The best order of 6 unequal ions on a ring

6 classical particles move on a circle of radius 1: 3 of kind A (charge q = 1), 2 of kind B (charge q = 4) and 1 of kind C (charge q = 9). A pair at chord distance r adds qq′/r. Find the order in the ground state, and enclose its energy E₀.

Bounds, including the cost of other orders, are rounded outwards (lower ones down, upper ones up), and the closest rival's energy down and its slack up. Percentages come from the printed bounds.

Clusters first. Each pair is best off diametrically opposite, which gives AA 3 × 0.5, AB 6 × 2, AC 3 × 4.5, BB 1 × 8, BC 2 × 18. So E₀ ≥ 71. The sum of a triple's three such pair energies has the minimum (certified as below) AAA 1.7321 (×1), AAB 5.0318 (×6), AAC 10.3045 (×3), ABB 13.3208 (×3), ABC 26.5728 (×6), BBC 50.1617 (×1). Each pair lies in 4 triples, and dividing the total by 4 gives E₀ ≥ 78.09. The 15 clusters of 4, divided by 6, give 83.87. The 6 clusters of 5, divided by 4, give 88.93.

In a fixed cyclic order a pair's angle θ stays between 0 and 2π, and with r = 2 sin(θ/2) its energy has a second derivative of at least (1/8)qq′. Under shifts δ with Σqδ = 0, the pairs' Taylor terms ½ × (1/8)qq′(δ − δ′)² add up to (5/4)Σqδ², as Σq = 20. So trial angles with net torques G (per radian) bound their whole order by E ≥ E_trial − Σ (1/5)G²/q. Take ABABAC at 0, 54, 105, 156, 210, 285 degrees. For each later particle, a row gives the distance, the pair energy and the torque on that particle, each calculated from the angles.
A₁ | 0.908, 4.4054, 4.323 | 1.587, 0.6302, 0.242 | 1.956, 2.0447, 0.217 | 1.932, 0.5176, −0.069 | 1.218, 7.3921, −4.817
B₂ | 0.861, 4.6456, 4.87 | 1.554, 10.2941, 4.168 | 1.956, 2.0447, 0.217 | 1.805, 19.9427, −4.756
A₃ | 0.861, 4.6456, 4.87 | 1.587, 0.6302, 0.242 | 2, 4.5, 0
B₄ | 0.908, 4.4054, 4.323 | 1.805, 19.9427, 4.756
A₅ | 1.218, 7.3921, 4.817
particle | G | slack
A₁ | 0.104 | 0.0022
B₂ | −0.176 | 0.0015
A₃ | 0 | 0
B₄ | 0.176 | 0.0015
A₅ | −0.104 | 0.0022
C₆ | 0 | 0
The rows' pair energies sum to 14.99 + 36.9271 + 9.7758 + 24.3481 + 7.3921. The minimum for ABABAC is therefore in [93.4257, 93.4332].

trial for ABABAC | lower | upper | gap/E₀
equal spacing | 86.4 | 95.1 | 9.3%
equilibrium rounded to 5° | 93.34 | 93.46 | 0.13%
equilibrium rounded to 1° | 93.4257 | 93.4332 | 0.0080%
equilibrium rounded to 0.1° | 93.432111 | 93.432126 | 1.6×10⁻⁵%
Measured from the final upper bound, the cluster bounds leave 24%, 16%, 10% and 4.8%.

The closest rival, AABBAC, taken at 0, 31, 82, 158, 212, 287, has the torques −0.138, 0.179, −0.163, −0.008, −0.056, 0.186, so it can't go below its energy less its slack, 93.5114 − 0.0130 = 93.4984. Certifying all 6 orders (up to rotation and reflection) at their equilibria, in interval arithmetic, took 0.02 s.
rank | order | spacings, each to the nearest degree | E, at least
1 | ABABAC | 54, 51, 51, 54, 75, 75 | 93.432123
2 | AABBAC | 31, 51, 76, 54, 75, 73 | 93.5102
3 | AABABC | 31, 50, 51, 52, 103, 73 | 93.723
4 | AABACB | 30, 49, 53, 75, 103, 50 | 93.826
5 | AAABBC | 30, 29, 49, 77, 104, 71 | 93.951
6 | AAABCB | 28, 28, 49, 103, 103, 49 | 94.295
The first equilibrium's energy is at most 93.432124. So 93.432123 ≤ E₀ ≤ 93.432124, and the ground state is ABABAC. Any inequivalent order costs at least 0.078 more, about 0.083% of E₀.